Proving the ground-state spin of a six-site cluster with 10 bonds as a hopping varies

The six sites have one orbital each, and the 10 bonds are 1–2–3–4–5–6, 1–3, 1–4, 2–5, 2–6 and 4–6. The Hamiltonian is H = −Σ tᵢⱼhᵢⱼ + U Σ nᵢ↑nᵢ↓, where hᵢⱼ = Σσ (c†ᵢσ cⱼσ + h.c.) hops along a bond. The hopping tᵢⱼ is −2 on 1–3 and 5–6, and −1 on the other bonds, with U = 4.

Let H(λ) be this Hamiltonian with the hopping on 1–3 multiplied by λ. E(S) is the finite model's lowest energy with four electrons and total spin S. Which spin is lowest at each point of 1 ≤ λ ≤ 2?

Lower bounds are rounded down (after a tiny safety margin that can shift even round values), intervals where the spin is proved are rounded inwards, and those that contain a crossing outwards. Percentages come from the printed intervals.

Values on a grid prove nothing in between, but each E is a minimum of functions linear in λ, and so is concave. It therefore lies above the chord through any two lower bounds, between their points, and below the straight line ⟨H(λ)⟩ of any one trial state, whose slope is that state's hopping energy on the scaled bonds per unit λ. The lower bounds below come from verified Cholesky factorizations (the numbers of multiplets are 105 for S = 0 and 105 for S = 1; 0.06 s in all), and the lines from the lowest state at each point, rounded upwards.

λ | E(0) ≥ | line above E(0) | E(1) ≥ | line above E(1) | other spins ≥
1 | −7.0307 | −5.6874 − 1.3432λ | −6.9724 | −5.6027 − 1.3695λ | −6.0001
1.3 | −7.4521 | −5.5509 − 1.4624λ | −7.4014 | −5.4685 − 1.4867λ | −6.5100
1.38 | −7.5703 | −5.5137 − 1.4902λ | −7.5535 | −2.5411 − 3.632λ | −6.6490
1.4 | −7.6001 | −5.5044 − 1.4969λ | −7.6262 | −2.5298 − 3.6402λ | −6.6839
2 | −9.3510 | −1.8289 − 3.761λ | −9.8621 | −2.2832 − 3.7893λ | −7.7588

The lines above E(1) from λ = 1.4 and 2 meet at λ ≈ 1.65392, at a height of −8.5504. The nearest rival chord, under E(0), is at −8.3411 there and clears both ends too, so S = 1 on that whole interval. Between λ = 1.38 and 1.4, the chord under E(1) minus the line −5.5137 − 1.4902λ above E(0) goes from 0.016676 to −0.02622, which gives S = 0 from 1.38 up to 1.38777. Between λ = 1.4 and 1.38, the chord under E(0) minus the line −2.5298 − 3.6402λ above E(1) goes from 0.02598 to −0.017024, which gives S = 1 from 1.4 down to 1.38792. The points were chosen one at a time, each near the middle of a long stretch that was still open. Using every interval's chords and the lines from its two ends, they decide this much:

point added | proved | share of the range left open
1 and 2 | S = 0 on (1, 1.03); S = 1 on (1.66, 2) | 63%
1.4 | S = 0 on (1, 1.21); S = 1 on (1.39, 2) | 18%
1.3 | S = 0 on (1, 1.365); S = 1 on (1.388, 2) | 2.3%
1.38 | S = 0 on (1, 1.38777); S = 1 on (1.38792, 2) | 0.015%

The singlet and the triplet cross somewhere in 1.38777 ≤ λ ≤ 1.38792. At λ = 1.38 their lines' slopes are −1.4902 and −3.632, so raising λ favours the triplet.